How much frustration a ferromagnet on the trellis lattice with centred triangles survives, J = (J₁, −1, −0.5, −0.5, −0.25)

Spins 1/2 sit on the infinite trellis lattice with centred triangles. Its 2D cell has four sites (A1, A2, B1, B2), and A1(1,0) is A1 shifted by (1,0) cells. Each cell's eleven bonds form five symmetry classes:
class 1, J₁ > 0: A1–A1(1,0), A2–A2(1,0) (making chains)
class 2, J₂ = −1: A1–A2, A1–A2(1,0) (making chains)
class 3, J₃ = −0.5: A1–A2(0,1) (making dimers)
class 4, J₄ = −0.5: A1–B1, A2–B2 (spokes, making dimers)
class 5, J₅ = −0.25: A1–B2, A1–B2(1,0), A2–B1, A2–B1(−1,0) (spokes, making chains)
H = Σ J Sᵢ·Sⱼ counts each bond once, with ħ = 1. Bound J₁*, the largest J₁ at which the fully polarized state is a ground state.

Bounds are rounded outwards (lower ones down, upper ones up), and a tiny safety margin can shift even round values. Gaps come from the printed bounds.

Let p₁, p₂, p₃, p₄, p₅ average the singlet projector Π = 1/4 − S·S by class. A cell's energy exceeds the polarized state's by −2J₁p₁ + 2p₂ + 0.5 p₃ + p₄ + p₅. Three spins obey aΠ₁₂ + bΠ₂₃ ≥ Π₁₃/(1/a + 1/b) for a, b > 0, like conductances in series. The path A1–A2(1,0)–A1(1,0) spans a class-1 bond. Sharing each ferromagnetic coupling among that path's symmetry copies gives 1/2 to each of its two class-2 bonds. So J₁* ≥ 1/(2 × 2) = 1/4.

To test magnons of long wavelength, tilt the spins by small angles proportional to u = 0, −1, 0, −1 on A1, A2, B1, B2, growing by 2 and 1 per cell along the axes. A bond's Π is then proportional to (Δu)², and by class Σ(Δu)² is 2 × 2² = 8, 2 × 1² = 2, 0, 0 and 4 × 1² = 4. So J₁* ≤ (2 + 0.25 × 4)/8 = 3/8 = 0.375.

A search for compact bound states of two, three or four magnons found none that beats one magnon.

Spread the coefficients of −2J₁p₁ + 2p₂ + 0.5 p₃ + p₄ + p₅ over a cluster to make an operator W, perhaps with added terms whose weights cancel over equivalent places. If W ≥ 0, then summing its symmetry copies shows that no state lies below the polarized one, so J₁* ≥ J₁. Here is one of 12 clusters tried with tuned weights, the best trade-off of bound and simplicity in its size range:
I, B1 with its three neighbours and three further sites: B1, A1, A2(0,1), A2, A2(1,0), B1(1,0), B1(−1,0)
The table has the best J₁ at which a search by Newton's method certified each, to 0.001, with the number of free weights in brackets.
cluster | sites | equal weights | tuned weights | added pair terms | added four-site terms | gap relative to 0.375 | seconds
I | 7 | 0.312 | 0.374 (1) | none free | none free | 0.27% | 0.1

At J₁ = 0.37, number the sites of I from 1 to 7 and share out these weights evenly:
Π, class 1, total −0.74: −0.74 over 4–5
Π, class 2, total 2: 2 over 2–4, 2–5
Π, class 3, total 0.5: 0.5 over 2–3
Π, class 4, total 1: 1 over 1–2
Π, class 5, total 1: 0.98 over 1–4, 1–5; 0.02 over 4–7, 5–6
Interval Cholesky factorization proves W ≥ 0.0019 outside the polarized multiplet, where it vanishes, so J₁* ≥ 0.37. The table's 0.374 comes from a separate certificate at that J₁, with the weights tuned to seven decimals.

The best lower bound is the table's entry for I with tuned weights, whose certificate isn't printed. So 0.374 ≤ J₁* ≤ 0.375. The two sides are only 0.001 apart.